Quantum Max Cut on a graph with 10 vertices and 20 edges

On 10 qubits, hᵢⱼ = (1 − SWAPᵢⱼ)/2 projects on a singlet. Bound the top eigenvalue λ of Σ hᵢⱼ over the 20 edges 1–2, 1–7, 1–9, 2–3, 2–5, 2–10, 3–4, 3–6, 4–5, 4–7, 4–8, 4–9, 5–6, 6–7, 6–8, 6–9, 7–8, 7–10, 8–9, 9–10.

Bounds are rounded outwards (lower ones down, upper ones up). Percentages come from the printed bounds, and the share of λ that the matching achieves is rounded down.

Any state's score bounds λ from below. A maximum cut, {1,2,4,6,8,10} | {3,5,7,9}, misses 1–2, 2–10, 4–8, 6–8, and scores 16/2 as a product state. Singlets on the matching 1–9, 2–10, 3–6, 4–5, 7–8 leave 1/4 on the other edges, and score 5 + 15/4 = 8.75.

From above, a star of d edges has Σh ≤ (d+1)/2, so the positive parts of 2⟨h⟩ − 1 form a fractional matching. Its dual, yᵢ + yⱼ ≥ 1 with y = 1 on {2,4,6,7,9} (0 elsewhere), gives λ ≤ (20 + 5)/2 = 12.5.

Squares of Hermitian operators are nonnegative, and expand by h² = h and {hᵢⱼ, hᵢₖ} = (hᵢⱼ + hᵢₖ − hⱼₖ)/2. Images are under the 32 symmetries generated by (4 6), (3 5), (7 9) and (1 3)(4 7)(5 10)(6 9).
  (2 − (h₁,₂ + h₁,₇ + h₁,₉))² = 4 − 2(h₁,₂ + h₁,₇ + h₁,₉) − 0.5(h₂,₇ + h₂,₉ + h₇,₉), weight 63, 4 images
  (5 − 2(h₁,₂ + h₂,₃ + h₂,₅ + h₂,₁₀))² = 25 − 10(h₁,₂ + h₂,₃ + h₂,₅ + h₂,₁₀) − 2(h₁,₃ + h₁,₅ + h₁,₁₀ + h₃,₅ + h₃,₁₀ + h₅,₁₀), weight 18
  (10 − 4(h₁,₇ + h₇,₈ + h₇,₁₀) − 3(h₄,₇ + h₆,₇))² = 100 − 36(h₁,₇ + h₇,₈ + h₇,₁₀) − 28.5(h₄,₇ + h₆,₇) − 6(h₁,₄ + h₁,₆ + h₄,₈ + h₄,₁₀ + h₆,₈ + h₆,₁₀) − 8(h₁,₈ + h₁,₁₀ + h₈,₁₀) − 4.5h₄,₆, weight 5, 4 images
  (2 − (h₄,₈ + h₆,₈ + h₇,₈ + h₈,₉))² = 4 − 1.5(h₄,₈ + h₆,₈ + h₇,₈ + h₈,₉) − 0.5(h₄,₆ + h₄,₇ + h₄,₉ + h₆,₇ + h₆,₉ + h₇,₉), weight 44
The weighted sum is ≥ 0, with constant 4×63×4 + 18×25 + 4×5×100 + 44×4 = 3634. Dropping non-edges, each coefficient of −h should reach 306:
  1–2, 2–3, 2–5, 2–10: 63×2 + 18×10 = 306
  8 edges like 1–7: 63×2 + 5×36 = 306
  4–7, 4–9, 6–7, 6–9: 2×5×28.5 + 44×0.5 = 307
  4–8, 6–8, 7–8, 8–9: 2×5×6 + 5×36 + 44×1.5 = 306
So λ ≤ 3634/306 < 11.8759.

Diagonalization certifies 10.78184 ≤ λ ≤ 10.78185. Measured from the lower end, the stars are 16% off and these squares 10%. At level k of a hierarchy, a semidefinite program finds the best sum of squares of degree-k polynomials in Paulis or swaps:
  Pauli level 1 (11 moments): λ ≤ 15.9585, 48% off
  swap level 1 (84 moments): λ ≤ 11.0302, 2.3% off
  Pauli level 2 (84 moments): λ ≤ 10.9018, 1.1% off
  swap level 1 plus products of two edges (227 moments, 0.3 s): λ ≤ 10.78185, <0.001% off

Uncertified ⟨h⟩ at swap level 1 (in brackets, the top eigenstate), for one edge of each symmetry class: 0.58 (0.52) on 1–2, 0.63 (0.69) on 1–7, 0.42 (0.27) on 4–7, 0.49 (0.52) on 4–8. The relaxation puts 12.066 on the 36 pairs within {1…7,9,10}, where a total spin ≥ 1/2 allows (9 − 1)(9 + 3)/8 = 12. That constraint alone gives 11.0235, closing 3% of the gap.

Total spin 5 scores 0. For each lower total spin S, the top eigenvalue, and its bound from swap level 1 with ⟨hS²⟩ = S(S+1)⟨h⟩ imposed:
  S = 4, irrep [9,1], dimension 10 − 1 = 9: x/2 ≈ 3.914, where x² − 10x + 17 = 0; bound 3.915
  S = 3, irrep [8,2], dimension 45 − 10 = 35: 6.828; bound 6.958
  S = 2, irrep [7,3], dimension 120 − 45 = 75: 9.010; bound 9.244
  S = 1, irrep [6,4], dimension 210 − 120 = 90: 10.525; bound 10.709
  S = 0, irrep [5,5], dimension 252 − 210 = 42: 10.782; bound 10.894
Only S = 0 has a bound reaching λ.

By the printed squares alone, the matching achieves 8.75/11.8759 ≥ 73.6% of λ.